Testing a local energy checked on a grid for a well with exponential walls

(a) A particle on the line has H = −d²/dx² + V with V = e^(−2x) − 2e^(−x) + (1/4)e^(2x) (ħ²/2m = 1). E₀ is its lowest energy. Put y = e^(−x) > 0, so that y′ = −y and V = y² − 2y + 1/(4y²). Let C be the least value of Hξ/ξ at y = 1, 2 and 3, where ξ > 0 has −ξ′/ξ = 2/y − y. Prove or refute the claim E₀ ≥ C.
(b) As in (a), with V = e^(−2x) − 2e^(−x) + 2e^(2x) (which becomes y² − 2y + 2/y²) and −ξ′/ξ = 5/(2y) − y.
(c) As in (a), with V = e^(−2x) − 2e^(−x) + 9e^(2x) (which becomes y² − 2y + 9/y²) and −ξ′/ξ = 13/(4y) − 3y/4.

Bounds are rounded outwards (lower ones down, upper ones up), and in the proof C is rounded towards E₀. Gaps and percentages come from the rounded numbers as printed.

(a) The local energy is y² − 2y + 1/(4y²) + (y + 2/y) − (y² − 4 + 4/y²) = −y + 4 + 2/y − 15/(4y²), with the values
  y = 1: −1 + 4 + 2 − 15/4 = 5/4
  y = 2: −2 + 4 + 1 − 15/16 = 33/16
  y = 3: −3 + 4 + 2/3 − 5/12 = 5/4
so C = 5/4 = 1.25. But at y = 6 it is −6 + 4 + 1/3 − 5/48 = −85/48, which is lower, so Barta's inequality with ξ does not give C.

Take ψ = φ = y² e^(−2y), so that ψ′/φ = 2y − 2. Averaging over the normalized φ², ⟨yⁿ⁺¹⟩/⟨yⁿ⟩ = (n + 4)/4, so ⟨1/y²⟩ = 8/3, ⟨y⟩ = 1 and ⟨y²⟩ = 5/4. Then
  kinetic = ⟨4y² − 8y + 4⟩ = 5 − 8 + 4 = 1
  potential = ⟨y² − 2y + 1/(4y²)⟩ = 5/4 − 2 + 2/3 = −1/12
and E₀ ≤ 1 − 1/12 = 11/12 < 0.917. That is less than C, so the claim is false.

A valid lower bound. For real W(x), integrating ‖ψ′ + Wψ‖² by parts gives H = A†A + U, with A = d/dx + W and U = V + W′ − W². As A†A ≥ 0, E₀ ≥ inf U, and a number lies under U if the difference can be written with no negative term. With W = ky + b + a/y, U = (1 − k²)y² − (2bk + k + 2)y − 2ak − b² + (a − 2ab)/y + (1/4 − a²)/y², and inf U is largest near a = 0.500, b = 0.500 and k = −1.00. For W = −y + 1/2 + 1/(2y),
  W′ = y + 1/(2y) and W² = y² − y − 3/4 + 1/(2y) + 1/(4y²)
  U = 3/4
so E₀ ≥ 3/4 = 0.75.

So 0.750 ≤ E₀ ≤ 0.917, a gap of 11% of the zero-point energy (1.54). Numerically (uncertified) E₀ ≈ 0.7500. On the same scale the lower bound misses it by under 0.01%, and the upper by 11%. C = 1.25 lies above the numerical E₀ by 32% of that scale.

(b) The local energy is y² − 2y + 2/y² + (y + 5/(2y)) − (y² − 5 + 25/(4y²)) = −y + 5 + 5/(2y) − 17/(4y²), with the values
  y = 1: −1 + 5 + 5/2 − 17/4 = 9/4
  y = 2: −2 + 5 + 5/4 − 17/16 = 51/16
  y = 3: −3 + 5 + 5/6 − 17/36 = 85/36
so C = 9/4 = 2.25. But at y = 7 it is −7 + 5 + 5/14 − 17/196 = −339/196, which is lower, so Barta's inequality with ξ does not give C.

With W = ky + b + a/y, U = (1 − k²)y² − (2bk + k + 2)y − 2ak − b² + (a − 2ab)/y + (2 − a²)/y², and inf U is largest near a = 1.41, b = 0.500 and k = −1.00. For W = −y + 1/2 + 141/(100y),
  W′ = y + 141/(100y) and W² = y² − y − 257/100 + 141/(100y) + 19881/(10000y²)
  U = 257/100 + 119/(10000y²)
  y²(U − 77/30) = y²/300 + 119/10000 ≥ 0
so E₀ ≥ 77/30 > 2.566. That exceeds C, so the claim is true here.

Upper bound. The mean energy of any trial state is at least E₀. Take ψ = φ = y³ e^(−2y), so that ψ′/φ = 2y − 3. Averaging over the normalized φ², ⟨yⁿ⁺¹⟩/⟨yⁿ⟩ = (n + 6)/4, so ⟨1/y²⟩ = 4/5, ⟨y⟩ = 3/2 and ⟨y²⟩ = 21/8. Then
  kinetic = ⟨4y² − 12y + 9⟩ = 21/2 − 18 + 9 = 3/2
  potential = ⟨y² − 2y + 2/y²⟩ = 21/8 − 3 + 8/5 = 49/40
and E₀ ≤ 3/2 + 49/40 = 109/40 = 2.725.

So 2.566 ≤ E₀ ≤ 2.725, a gap of 6.5% of the zero-point energy (2.44). Numerically (uncertified) E₀ ≈ 2.5784. On the same scale the lower bound misses it by 0.51%, and the upper by 6.0%. C = 2.25 lies below the numerical E₀ by 13% of that scale.

(c) The local energy is y² − 2y + 9/y² + (3y/4 + 13/(4y)) − (9y²/16 − 39/8 + 169/(16y²)) = 7y²/16 − 5y/4 + 39/8 + 13/(4y) − 25/(16y²), with the values
  y = 1: 7/16 − 5/4 + 39/8 + 13/4 − 25/16 = 23/4
  y = 2: 7/4 − 5/2 + 39/8 + 13/8 − 25/64 = 343/64
  y = 3: 63/16 − 15/4 + 39/8 + 13/12 − 25/144 = 215/36
so C = 343/64 < 5.360. But at y = 1/3 it is 7/144 − 5/12 + 39/8 + 39/4 − 225/16 = 7/36, which is lower, so Barta's inequality with ξ does not give C.

With W = ky + b + a/y, U = (1 − k²)y² − (2bk + k + 2)y − 2ak − b² + (a − 2ab)/y + (9 − a²)/y², and inf U is largest near a = 3.00, b = 0.500 and k = −1.00. For W = −y + 1/2 + 3/y,
  W′ = y + 3/y and W² = y² − y − 23/4 + 3/y + 9/y²
  U = 23/4
so E₀ ≥ 23/4 = 5.75. That exceeds C, so the claim is true here.

Upper bound. Take ψ = φ = y^(11/3) e^(−5y/3), so that ψ′/φ = 5y/3 − 11/3. Averaging over the normalized φ², ⟨yⁿ⁺¹⟩/⟨yⁿ⟩ = (3n + 22)/10, so ⟨1/y²⟩ = 25/76, ⟨y⟩ = 11/5 and ⟨y²⟩ = 11/2. Then
  kinetic = ⟨25y²/9 − 110y/9 + 121/9⟩ = 275/18 − 242/9 + 121/9 = 11/6
  potential = ⟨y² − 2y + 9/y²⟩ = 11/2 − 22/5 + 225/76 = 1543/380
and E₀ ≤ 11/6 + 1543/380 = 6719/1140 < 5.894.

So 5.750 ≤ E₀ ≤ 5.894, a gap of 4.1% of the zero-point energy (3.51). Numerically (uncertified) E₀ ≈ 5.7500. On the same scale the lower bound misses it by under 0.01%, and the upper by 4.1%. C ≈ 5.3594 lies below the numerical E₀ by 11% of that scale.